Ground state of 29 particles with the inverse-cube repulsion 1/r³ in an annulus

29 identical classical particles are confined to the flat annulus 0.5 ≤ ρ ≤ 1. Each of the 406 pairs adds v = 1/r³, with r the straight-line distance. Enclose the lowest energy E₀ over all configurations.

Bounds are rounded outwards (lower ones down, upper ones up). Gaps come from the printed bounds, and shares of the gap are rounded so that they add up.

The tangent in r² at r = 1.44 gives v ≥ 0.83724 − 0.24226r² (rounded outwards). All points lie in a ball of squared radius 1, so Σ_pairs r² ≤ 841, and E₀ ≥ 136. A regular 29-gon at ρ = 1 has the distances 0.216, 0.43, 0.639, 0.84, 1.031, 1.21, 1.375, 1.524, 1.655, 1.767, 1.858, 1.927, 1.974, 1.997. Unrounded, they give v = 98.9, 12.6, 3.84, 1.69, 0.912, 0.564, 0.384, 0.282, 0.220, 0.181, 0.156, 0.140, 0.130, 0.126, so E₀ ≤ 3484.

The best of 600 numerical descents (one mirror line), with its particles grouped by ρ, and with distances and energies from the unrounded positions:
particles | ρ | azimuths φ (°) | nearest r | Σv within
5 | 0.5 | 70 142 214 286 358 | 0.362 | 30.43
5 | 0.616 | 34 106 178 250 322 | 0.362 | 16.27
19 | 1 | 0 19 38 57 76 95 114 133 151 170 190 208 227 246 265 284 303 322 341 | 0.33 | 652.67
Pairs between rows add 227.71 (1 with 2), 179.80 (1 with 3), 270.00 (2 with 3). The total, verified and rounded up, gives E₀ ≤ 1376.9.

Let K(x, x′) = Σ_m K_m(ρ, ρ′) cos m(φ − φ′). If each K_m is a positive semidefinite form in a few functions of ρ, then Σ_ij K, with i = j included, is a sum of squares. Subtracting it and sharing the one-body terms among the pairs gives E₀ ≥ 406 min [v − 2K(x, x′) + W(x) + W(x′)] with W = −K(x, x)/28. With functions adapted to the trial configuration above, a semidefinite program picks K at sampled positions, and the minimum is then bounded rigorously on small cells that cover all positions. Its dual, the relaxed optimum, is a pair distribution that no configuration need have. The table gives its (uncertified) particle count and mean ρ in zones cut midway between the rows above. Gaps are relative to 29a|v′(a)| = 2465, with a = 0.328 the median nearest distance.
functions for m = 0, 1, … | relaxed optimum | lower bound | gap | seconds
3 2 2 1 1 1 | 4.75 at 0.5, 0.14 at 0.66, 24.11 at 1 | 714 | 27% | 4.5
4 3 2 2 2 2 1 1 1 | 7.41 at 0.51, 0.31 at 0.63, 21.28 at 1 | 1042 | 14% | 4.8
5 4 4 3 3 3 3 2 2 2 1 1 1 1 | 7.22 at 0.52, 2.62 at 0.64, 19.16 at 0.99 | 1315.6 | 2.5% | 6.2
6 5 5 5 5 5 4 4 4 4 4 3 3 2 2 2 1 1 1 1 1 | 5.42 at 0.5, 5.31 at 0.64, 18.27 at 1 | 1368.9 | 0.32% | 16
8 7 7 7 7 6 6 6 6 6 6 5 5 5 5 4 4 3 3 3 2 2 2 1 1 1 1 1 1 | 5.38 at 0.5, 5.25 at 0.64, 18.37 at 1 | 1370.7 | 0.25% | 24

A harmonic costs nothing on a thin ring where its own sum vanishes. On the trial's largest row, the unrounded angles give Σ_ij cos m(φ − φ′) = 2×10⁻⁵, 0, 5×10⁻⁸, 0.0001, 0.02, 5×10⁻⁷, 0, 4×10⁻⁷, 0.003, 0.003, 3×10⁻⁷, 0, 1×10⁻⁵, 0.14 for m = 1 to 14. Of the best kernel's gap of 6.2 (with shares from unrounded values), 27% is the trial's Σ_ij K, led by m = 0 (14%), m = 5 (6%) and m = 10 (4%). Passing from sampled positions to whole cells loses 34%, and the rest is pairs above the minimum.

The number n of particles with ρ < 0.8125 is 10 in the trial and 10.63 in the best kernel's relaxed optimum. Once n is fixed, pairs with two, one or no particles there can have separate minima. For n = 10 a new kernel gives 45 × 2.1743 + 190 × 3.4581 + 171 × 3.6274 ≥ 1375.1. One more kernel is made for n = 0 to 9 together and one for n = 11 to 29 together (81 s in all), and each n takes the best bound from any kernel, the earlier ones included:
n | E, at least
0 to 7 | 1481.9
8 | 1443.5
9 | 1402.9
10 | 1375.1
11 | 1371.8
12 | 1377.7
13 to 29 | 1383.6
Bounds above 1376.9 rule out all but n = 10 and 11 for a ground state. In all, 1371.8 ≤ E₀ ≤ 1376.9, a gap of 0.21% against the tangent's 50%.